The 1sσ level of NHe⁸⁺ at R = 0.3 bohr

An electron in ℝ³ has H = −½Δ − 7/r_A − 2/r_B in atomic units, with A and B fixed 0.3 apart. In ξ = (r_A+r_B)/0.3 and η = (r_B−r_A)/0.3, 1sσ has axial angular momentum m = 0, no node in ξ and no node in η. We enclose the 1sσ eigenvalue E.

Bounds are rounded outwards (lower ones down, upper ones up). Gaps and percentages come from the printed numbers, unless stated otherwise.

At R = 0 the level is the 1s state of charge 9, at −81/2. At large R, 1sσ becomes A's n = 1 parabolic state with n₁ = 0, n₂ = 0, at −49/2. The multipole series −49/2 − 2/R estimates −31.167, without proof.

With E = −(200/9)p², 2r_Ar_B(H−E) splits into
X = −∂(ξ²−1)∂ + p²(ξ²−1) − 2.7ξ on ξ > 1 and Y = −∂(1−η²)∂ + p²(1−η²) − 1.5η on |η| < 1.
Let α be X's lowest eigenvalue, and β Y's lowest. Both grow with p, and they cancel at the p of 1sσ. So any p and λ with α ≥ λ ≥ −β prove E ≥ −(200/9)p², and the reverse inequalities prove the reverse.

For a lower bound take p = 1.19 and λ = −0.47, and put ν = 2.7/2p = 135/119 and x = 2.38(ξ−1). Expand in Laguerre functions, f = e^(−x/2) Σ cₖLₖ(x). X is the diagonal 4.76(k+1/2) − ν(ν−1) − 2.7, plus D†D with D = x d/dx + x/2 − 16/119. D†D is a sum of squares that link neighbouring k. Dropping the squares that reach k ≥ 2 can only lower X + 0.47. It leaves a diagonal tail ≥ 9.51 and this form, exact in the proof and rounded here:
−0.002532c₀² + 4.757c₁² + (0.1345c₀ + c₁)².
Gaussian elimination, here and below on the exact form, gives the pivots 0.0155 (c₀), 4.59 (c₁). Each negative one counts an eigenvalue under λ, and with no negative pivot, α ≥ −0.47.

On series Σ (2l+1)uₗPₗ(η) of Legendre polynomials, Y − 0.47 has the form Σ [(2l+1)(l²+l−1.97)uₗ² + 1.5(l+1)(uₗ−uₗ₊₁)² + 1.4161(l+1)(l+2)(uₗ−uₗ₊₂)²/(2l+3)]. Dropping the squares that reach l ≥ 4 leaves a tail ≥ 18.03 and this symmetric 4×4 band matrix:
l | diagonal | to l+1 | to l+2 | pivot
0 | 0.4741 | −1.5 | −0.9441 | 0.474
1 | 6.289 | −3 | −1.699 | 1.54
2 | 28.59 | −4.5 | – | 3.49
3 | 76.41 | – | – | 39.2
With no negative pivot, β ≥ 0.47 and E ≥ −(200/9)(1.19)² ≥ −31.47.

For an upper bound keep every square, but set the coefficients with k ≥ 2 or l ≥ 4 to zero, which can only raise α and β. At p = 1.18, λ = −0.48 and ν = 135/118, X + 0.48 gives
−0.02482c₀² + 4.695c₁² + (0.1441c₀ + c₁)² + (−0.8559c₁)²,
which is about −0.0041 at (c₀, c₁) = (1, 0), so α < −0.48. Y − 0.48 gives Σ [(2l+1)(l²+l−1.98)uₗ² + 1.5(l+1)(uₗ−uₗ₊₁)² + 1.3924(l+1)(l+2)(uₗ−uₗ₊₂)²/(2l+3)], which is about −0.38 at (u₀, u₁, u₂, u₃) = (15, 4, 1, 0). So β < 0.48 and E < −30.94.

Keeping N Laguerre and L Legendre terms, and tuning p, gives these bounds on E. The spreads are the distances between the two bounds on α, and on β, at the true p.
N | L | α spread | β spread | lower | upper | gap/(−E) | time
0 | 0 | – | – | −88.1 | none | – | 7 ms
2 | 2 | 0.0004 | 1 | −52.7 | −30.1 | 73% | 8 ms
2 | 4 | 0.0004 | 0.008 | −31.239 | −31.140 | 0.32% | 7 ms
2 | 6 | 0.0004 | 4×10⁻⁶ | −31.1472 | −31.1423 | 0.016% | 7 ms
3 | 6 | 2×10⁻⁵ | 4×10⁻⁶ | −31.14367 | −31.14334 | 0.0011% | 7 ms
4 | 8 | 2×10⁻⁶ | 3×10⁻¹⁰ | −31.143442 | −31.143415 | 8.7×10⁻⁵% | 8 ms
5 | 8 | 3×10⁻⁷ | 3×10⁻¹⁰ | −31.1434257 | −31.1434224 | 1.1×10⁻⁵% | 8 ms
6 | 8 | 4×10⁻⁸ | 3×10⁻¹⁰ | −31.14342380 | −31.14342330 | 1.6×10⁻⁶% | 8 ms
The first row, with no squares, solves 2p + 1.35/p − 1.8225/p² = 4.2. With long cuts but one whole group of squares omitted, the bound is −48.4 without p²(1−η²) (55% too low), −45.3 without 1.5(1−η) (45% too low) and −31.34 without D†D (0.63% too low). The estimate −31.167 was 0.076% too low.

Uncertified, the eigenfunctions of X and Y for 1sσ have ⟨ξ⟩ = 1.442, ⟨ξ²⟩ = 2.271, ⟨η⟩ = 0.489 and ⟨η²⟩ = 0.450. So ⟨1/r_A⟩ = (20/3)(1.442 + 0.489)/(2.271 − 0.450) = 7.07, ⟨1/r_B⟩ = (20/3)(1.442 − 0.489)/(2.271 − 0.450) = 3.49. Their unrounded values give ⟨−½Δ⟩ = 25.3 and, by the virial theorem, dE/dR = 19.

Changing B's charge at R = 0.3, cuts that reach a gap of 0.01% before rounding give:
Z_B | p | N | L | E
0 | 1.1 | 1 | 5 | [−24.503, −24.499]
0.5 | 1.1 | 2 | 6 | [−26.106, −26.105]
1 | 1.1 | 2 | 6 | [−27.747, −27.745]
1.5 | 1.2 | 3 | 5 | [−29.426, −29.423]
2 | 1.2 | 3 | 5 | [−31.146, −31.143]
2.5 | 1.2 | 3 | 5 | [−32.914, −32.910]
3 | 1.3 | 3 | 5 | [−34.736, −34.732]
The lowest m = 0 level is concave in Z_B, with slope −⟨1/r_B⟩, so the chords beside 2 prove 3.43 ≤ ⟨1/r_B⟩ ≤ 3.55.